Three-index conditions on a few orbitals: Al₂O with Al1–O–Al2 at 120°, (8e, 8o)

The model geometry is linear, with these bond lengths in Å: each Al–O 1.72. From there the angle Al1–O–Al2 is set to 120°. H is the Coulomb Hamiltonian of 8 electrons in the 8 natural orbitals of a ¹A₁ CASSCF/cc-pVDZ solution, with 13 inner orbitals (6 a₁, 1 a₂, 1 b₁, 5 b₂) kept full. This finite model is defined by its integrals in double precision, and its lower bounds say nothing about the continuum.

Orbitals (C2v labels; main atomic weights):
1 (a₁): nonbonding; Al 3s 88%
2 (b₂): nonbonding; Al 3s 71%, Al 3p 28%
3 (a₁): on O; O 2p 83%, Al 3p 13%
4 (b₁): π(Al–O); O 2p 86%, Al 3p 13%
5 (b₁): π*(Al–O); Al 3p 62%, O 2p 13%, non-valence 25%
6 (a₁): in-plane π*(Al–O); Al 3p 55%, O 2p 13%, non-valence 31%
7 (a₂): nonbonding π; Al 3p 94%
8 (b₂): nonbonding; Al 3p 91%

The determinant Φ with occupations |22220000⟩ lies at −558.7799 hartree. E is H's lowest singlet eigenvalue, in millihartree (mEh) from there, and −E will be called the correlation energy. On which orbitals must T1 and T2′ be imposed to mend the DQG lower bound?

Energy bounds are rounded outwards (lower ones down, upper ones up). The gaps and percentages that follow come from the printed numbers.

⟨H⟩ is linear in the one- and two-electron density matrices (the moments), so its minimum under conditions that every state obeys is a lower bound, here certified in interval arithmetic. The minimizing moments are called the optimum. With annihilators a, occupations n = a†a and their total N, ⟨B†B⟩ ≥ 0 for any linear combination B of monomials aa (D), a†a† (Q) or a†a (G). For aaa (T1) or a†aa (T2), the three-electron terms cancel in ⟨B†B + BB†⟩ ≥ 0. T2′ is ⟨B†B + CC†⟩ ≥ 0, where C is of type a†aa and B adds single annihilators to it. The moments are spin-invariant, and obey the sum rules ⟨X(N − 8)⟩ = ⟨XS_z⟩ = 0 for X = 1 or a†a.

Full CI (468 ¹A₁ functions) gives a state Ψ with the leading weights |22220000⟩ 0.943, |22111100⟩ 0.014, |22202000⟩ 0.0084, |22020200⟩ 0.0075, |20220020⟩ 0.0061, |20220002⟩ 0.0049 and occupations 1.979, 1.969, 1.968, 1.967, 0.038, 0.036, 0.024, 0.020. Ψ proves E ≤ −72.785 and is numerically exact, so a lower bound's gap to that is its own slack. DQG gives E ≥ −86.39 in 0.2 s, a gap of 13.605 mEh, or 19% of the correlation energy.

Restricted to k orbitals, T1 and T2′ are matrices with one row for each operator, or k(2k² − k + 1) spin-adapted rows. The DQG optimum, with (uncertified) occupations 1.959, 1.954, 1.960, 1.959, 0.041, 0.039, 0.050, 0.038, violates them by over 10⁻⁵ on 11 of the 28 pairs, 48 of the 56 triples and 70 of the 70 quadruples of orbitals. An eigenvalue is the least value of a condition's mean square over B with coefficients of norm 1. Each line below adds the conditions on one of the most violated sets to DQG, or on all sets of a size at once, as separate matrices.
orbitals | rows | lowest eigenvalue | E ≥ | DQG gap closed
{1,3} | 14 | −0.0050 | −86.32 | 0.5%
{2,6} | 14 | −0.0030 | −86.37 | 0.1%
{1,3,8} | 48 | −0.0071 | −86.27 | 0.9%
{1,3,6} | 48 | −0.0064 | −86.06 | 2.4%
{1,3,5} | 48 | −0.0063 | −86.26 | 1.0%
{2,4,6,7} | 116 | −0.010 | −86.18 | 1.5%
{1,2,6,8} | 116 | −0.0095 | −85.66 | 5.4%
{1,2,5,7} | 116 | −0.0095 | −85.87 | 3.8%
{1,3,4,8} | 116 | −0.0093 | −86.17 | 1.6%
all pairs | 392 | – | −86.25 | 1.0%
all triples | 2688 | – | −85.28 | 8.2%
all quadruples | 8120 | – | −82.39 | 29%

Now grow the best of those quadruples, 1, 2 [nonbonding], 6 [in-plane π*(Al–O)] and 8 [nonbonding], by adding each time the orbital that exposes the lowest eigenvalue. The DQG optimum violates T1 on the set. Take B₁ = a₈↓a₈↑a₆↑ and B₂ = a₈↓a₂↑a₁↑ (braces are anticommutators).
rounded mean of | Ψ | DQG
{B₁†, B₁} = n₆↑n₈↑n₈↓ + (1−n₆↑)(1−n₈↑)(1−n₈↓) = 1 − n₆↑ − n₈↑ − n₈↓ + n₆↑n₈↑ + n₆↑n₈↓ + n₈↑n₈↓ | 0.9723 | 0.9742
{B₂†, B₂} = n₁↑n₂↑n₈↓ + (1−n₁↑)(1−n₂↑)(1−n₈↓) | 0.0005 | 0.0001
{B₁†, B₂} = [n₈↓ + (1−n₈↓)]a†₆↑a†₈↑a₂↑a₁↑ = a†₆↑a†₈↑a₂↑a₁↑ | −0.0078 | −0.0374
In the last column the cross term's size exceeds the Cauchy–Schwarz limit √(0.9742×0.0001) = 0.0099. For B = B₁ + 17B₂, ⟨B†B + BB†⟩ = 0.9742 + 289×0.0001 − 34×0.0374 = −0.2685, against 0.8516 in Ψ.
The DQG optimum violates T2′ on the set. Take B₁ = a†₆↓a₈↑a₂↑ and B₂ = a†₂↓a₂↑a₁↑.
rounded mean of | Ψ | DQG
{B₁†, B₁} = n₂↑(1−n₆↓)n₈↑ + (1−n₂↑)n₆↓(1−n₈↑) = n₆↓ − n₂↑n₆↓ + n₂↑n₈↑ − n₆↓n₈↑ | 0.0033 | 0.0076
{B₂†, B₂} = n₁↑n₂↑(1−n₂↓) + (1−n₁↑)(1−n₂↑)n₂↓ | 0.0004 | −0.0001
{B₁†, B₂} = −[n₂↑ + (1−n₂↑)]a†₂↓a†₈↑a₆↓a₁↑ = −a†₂↓a†₈↑a₆↓a₁↑ | −0.0004 | −0.0044
The last column's −0.0001 for B₂ is already impossible, and the cross term makes it worse. For B = B₁ + 2B₂, ⟨B†B + BB†⟩ = 0.0076 − 4×0.0001 − 4×0.0044 = −0.0104, against 0.0033 in Ψ. With 116 rows on {1,2,6,8} (0.2 s), E ≥ −85.66: 5.4% of the DQG gap is closed.

Adding orbital 3, 4, 5 or 7 would expose an eigenvalue of −0.0069, −0.0072, −0.0070 or −0.0059, so 4 [π(Al–O)] is next. The previous optimum violates T2′ on the enlarged set. Take B₁ = a†₁↓a₄↑a₁↑ and B₂ = a†₂↓a₄↑a₂↑.
rounded mean of | Ψ | optimum
{B₁†, B₁} = n₁↑(1−n₁↓)n₄↑ + (1−n₁↑)n₁↓(1−n₄↑) = n₁↓ − n₁↑n₁↓ + n₁↑n₄↑ − n₁↓n₄↑ | 0.0040 | 0.0047
{B₂†, B₂} = n₂↑(1−n₂↓)n₄↑ + (1−n₂↑)n₂↓(1−n₄↑) | 0.0037 | −0.0002
{B₁†, B₂} = [n₄↑ + (1−n₄↑)]a†₁↑a†₂↓a₂↑a₁↓ = a†₁↑a†₂↓a₂↑a₁↓ | −0.0032 | −0.0026
The last column's −0.0002 for B₂ is already impossible, and the cross term makes it worse. For B = B₁ + 2B₂, ⟨B†B + BB†⟩ = 0.0047 − 4×0.0002 − 4×0.0026 = −0.0065, against 0.0060 in Ψ. With 230 rows on {1,2,4,6,8} (0.4 s), E ≥ −85.39: 7.4% of the DQG gap is closed.

Adding orbital 3, 5 or 7 would expose an eigenvalue of −0.0078, −0.0068 or −0.010, so 7 [nonbonding π] is next. The previous optimum violates T1 on the enlarged set. For B = a₈↑a₇↑a₂↑, {B†, B} = n₂↑n₇↑n₈↑ + (1−n₂↑)(1−n₇↑)(1−n₈↑) = 1 − n₂↑ − n₇↑ − n₈↑ + n₂↑n₇↑ + n₂↑n₈↑ + n₇↑n₈↑ has the mean 0.0016 in Ψ, but −0.0015 in that optimum.
The previous optimum violates T2′ on the enlarged set. Take B₁ = n₇↑a₆↑, B₂ = n₇↓a₆↑ and B₃ = a†₇↓a₇↑a₆↓.
rounded mean of | Ψ | optimum
{B₁†, B₁} = n₆↑n₇↑ + (1−n₆↑)n₇↑ = n₇↑ | 0.0121 | 0.0243
{B₂†, B₂} = n₆↑n₇↓ + (1−n₆↑)n₇↓ | 0.0121 | 0.0243
{B₃†, B₃} = n₆↓n₇↑(1−n₇↓) + (1−n₆↓)(1−n₇↑)n₇↓ | 0.0021 | 0.0008
{B₁†, B₂} = n₆↑n₇↑n₇↓ + (1−n₆↑)n₇↑n₇↓ = n₇↑n₇↓ | 0.0100 | 0.0208
{B₁†, B₃} = a†₇↓a₇↑a₆↓a†₆↑a†₇↑a₇↑ = −a†₆↑a†₇↓a₇↑a₆↓ | 0.0000 | −0.0026
{B₂†, B₃} = a†₆↑a†₇↓a₇↓a†₇↓a₇↑a₆↓ = a†₆↑a†₇↓a₇↑a₆↓ | 0.0000 | 0.0026
For B = B₁ − B₂ + 2B₃, the last column gives ⟨B†B + BB†⟩ = 0.0243 + 0.0243 + 4×0.0008 − 2×0.0208 − 4×0.0026 − 4×0.0026 = −0.0106, against 0.0126 in Ψ. With 402 rows on {1,2,4,6,7,8} (0.6 s), E ≥ −84.21: 16% of the DQG gap is closed.

Adding orbital 3 or 5 would expose an eigenvalue of −0.012 or −0.014, so 5 [π*(Al–O)] is next. The previous optimum violates T1 on the enlarged set. Take B₁ = a₇↑a₄↑a₁↑ and B₂ = a₅↑a₄↑a₂↑.
rounded mean of | Ψ | optimum
{B₁†, B₁} = n₁↑n₄↑n₇↑ + (1−n₁↑)(1−n₄↑)(1−n₇↑) = 1 − n₁↑ − n₄↑ − n₇↑ + n₁↑n₄↑ + n₁↑n₇↑ + n₄↑n₇↑ | 0.0078 | 0.0088
{B₂†, B₂} = n₂↑n₄↑n₅↑ + (1−n₂↑)(1−n₄↑)(1−n₅↑) | 0.0018 | 0.0004
{B₁†, B₂} = [n₄↑ + (1−n₄↑)]a†₁↑a†₇↑a₅↑a₂↑ = a†₁↑a†₇↑a₅↑a₂↑ | 0.0031 | 0.0084
In the last column the cross term's size exceeds the Cauchy–Schwarz limit √(0.0088×0.0004) = 0.0019. For B = B₁ − B₂, ⟨B†B + BB†⟩ = 0.0088 + 0.0004 − 2×0.0084 = −0.0076, against 0.0034 in Ψ.
The previous optimum violates T2′ on the enlarged set. Take B₁ = a†₅↓a₇↑a₁↓ and B₂ = a†₇↓a₇↑a₂↓.
rounded mean of | Ψ | optimum
{B₁†, B₁} = n₁↓(1−n₅↓)n₇↑ + (1−n₁↓)n₅↓(1−n₇↑) = n₅↓ − n₁↓n₅↓ + n₁↓n₇↑ − n₅↓n₇↑ | 0.0071 | 0.0100
{B₂†, B₂} = n₂↓n₇↑(1−n₇↓) + (1−n₂↓)(1−n₇↑)n₇↓ | 0.0025 | 0.0017
{B₁†, B₂} = −[n₇↑ + (1−n₇↑)]a†₁↓a†₇↓a₅↓a₂↓ = −a†₁↓a†₇↓a₅↓a₂↓ | −0.0031 | −0.0084
In the last column the cross term's size exceeds the Cauchy–Schwarz limit √(0.0100×0.0017) = 0.0041. For B = B₁ + B₂, ⟨B†B + BB†⟩ = 0.0100 + 0.0017 − 2×0.0084 = −0.0051, against 0.0034 in Ψ. With 644 rows on {1,2,4,5,6,7,8} (1 s), E ≥ −78.95: 55% of the DQG gap is closed.

Orbital 3 [on O] comes last. With 968 rows on {1,2,3,4,5,6,7,8} (2.4 s), E ≥ −73.326: 96% of the DQG gap is closed, and 0.541 mEh (0.74% of the correlation energy) is left.

Leaving one orbital out loses part of the full gain, from DQG to T1 and T2′ on all orbitals:
orbital | occupation in Ψ | E ≥ | share of the full gain lost
1 [nonbonding] | 1.979 | −81.60 | 63%
2 [nonbonding] | 1.969 | −80.48 | 55%
3 [on O] | 1.968 | −78.95 | 43%
4 [π(Al–O)] | 1.967 | −78.17 | 37%
5 [π*(Al–O)] | 0.038 | −80.55 | 55%
6 [in-plane π*(Al–O)] | 0.036 | −80.60 | 56%
7 [nonbonding π] | 0.024 | −79.14 | 45%
8 [nonbonding] | 0.020 | −79.02 | 44%

So 7 of the 8 orbitals, with 67% of the rows, bring 57% of what all 8 gain.